Lowest energy at 5/2 flux quanta per cell in a rectangular lattice with plane group p2mg

A spinless charge in the infinite plane has H = (−i∇ − A)² + V, with

V = −0.5 C₁ + 0.4 C₂
C₁ = sin x sin y
C₂ = cos 2x cos y

The coordinates are the phases bᵢ·r of the cell's reciprocal basis, so ∇² = ∂x² + 1.5∂y², with energies in units of ħ²b₁²/2m. Reciprocal vectors G = (h, j) have integer entries, and |G|² = h² + 1.5j². Lengths are in units of 1/b₁. The field B = curl A is uniform, and B times the cell's area is 2π × 5/2. Bound the bottom E₀ of the spectrum.

Bounds are rounded outwards (lower ones down, upper ones up) unless marked ≈, and the factors exp(−X/2) and √(1 − exp(−X)) below are rounded up. Percentages come from the printed numbers.

The cell's area is 4π²/√1.5, so B ≈ 0.487311, and without V the Landau levels are (2n + 1)B. Term by term V ≥ −(0.5×1 + 0.4×1) = −0.9, and subdividing the cell proves V ≥ v = −0.641. Hence E₀ ≥ B + v ≥ −0.154. By the diamagnetic inequality, E₀ is also at least its value with no field, which plane waves put above −0.033. To mix the two, let K = (−i∇ − A)² ≥ B and write H = 0.8K + (0.2K + V). The bracket is at least the bottom of −0.2∇² + V, which plane waves put above −0.144. So E₀ ≥ 0.8B − 0.144 ≥ 0.245, better than either.

Let P project on the lowest Landau level. It turns a wave exp(iG·r) into exp(−X/2) times a unitary, with X = |G|²/2B. These are the waves of V and V²:

wave | G² | sum of coefficients' sizes ≤ | X | exp(−X/2) ≤
C₁ | 2.5 | 1 | 2.565 | 0.278
C₂ | 5.5 | 1 | 5.64 | 0.060
C₃ = cos 2x | 4 | 1 | 4.10 | 0.129
C₄ = cos 2y | 6 | 1 | 6.156 | 0.047
C₅ = sin x sin 2y | 7 | 1 | 7.18 | 0.028
C₆ = cos 2x cos 2y | 10 | 1 | 10.3 | 0.006
C₇ = sin 3x sin 2y | 15 | 1 | 15.4 | 0.001
C₈ = cos 4x | 16 | 1 | 16.4 | 0.001
C₉ = cos 4x cos 2y | 22 | 1 | 22.6 | 0.001

So ‖PVP‖ ≤ 0.5×0.278 + 0.4×0.06 = 0.163. Each wave leaks out of the level with amplitude √(1 − exp(−X)), so the squared coupling to higher levels is at most (0.5×0.961 + 0.4×0.999)² ≤ 0.775. It's also at most ‖PV²P‖, and
V² = 0.1025 − 0.0625 C₃ − 0.0225 C₄ + 0.1 C₅ + 0.0625 C₆ − 0.1 C₇ + 0.04 C₈ + 0.04 C₉
makes that at most 0.1025 + 0.0625×0.129 + 0.0225×0.047 + 0.1×0.028 + 0.0625×0.006 + 0.1×0.001 + 0.04×0.001 + 0.04×0.001 ≤ 0.115. The two blocks of H are at least B − 0.163 ≥ 0.3243 and 3B + v ≥ 0.8209. The 2×2 matrix with that diagonal and squared coupling 0.115 gives E₀ ≥ 0.152, which is no improvement. From above, the level's Gaussian state damps each wave by exp(−X). Centred at (1/2, 1/2)π, where C₁ ≈ 1.00 and C₂ ≈ 0, it gives E₀ ≤ 0.449.

The unitaries for (1, 0) and (0, 1) commute up to exp(±2πi × 2/5), so they reduce to 5×5 clock and shift matrices, times phases exp(iθ₁) and exp(iθ₂). Now let P keep N levels. At each θ, Ritz's method gives an upper bound. Any E < (2N + 1)B + v is a lower one if no eigenvalue falls below it on subtracting [PV²P − (PVP)²]/[(2N + 1)B + v − E] (Schur). The best state's energy is stationary in θ, so a grid of half-spacing δ misses it by at most ½Σ|V(G)|(|h| + |j|)²δ² ≈ 2.80δ², an allowance that the lower bounds include.

N | (2N + 1)B + v | E₀ ≥ | E₀ ≤ | width/(B − E₀) | allowance for θ | time
1 | 0.82 | 0.230 | 0.384 | 120% | 0.0034 | 0.3 s
2 | 1.80 | 0.323 | 0.381 | 45% | 0.00038 | 2.7 s
4 | 3.74 | 0.353 | 0.371 | 14% | 0.00038 | 4.1 s
8 | 7.64 | 0.3583 | 0.3600 | 1.3% | 0.00038 | 6.3 s
20 | 19.34 | 0.35857 | 0.35896 | 0.30% | 0.00038 | 27 s

So 0.35857 ≤ E₀ ≤ 0.35896, and the lattice lowers the energy by between 0.12835 and 0.12875. The lowest level's upper bound alone finds 80% of the proved 0.12835. At other fields:

flux quanta | B | E₀ | B − E₀
0 | 0 | [−0.033, −0.032] | [0.032, 0.033]
2 | 0.3898 | [0.265, 0.266] | [0.123, 0.125]
5/2 | 0.487311 | [0.35857, 0.35896] | [0.12835, 0.12875]
6 | 1.1695 | [0.937, 0.938] | [0.231, 0.233]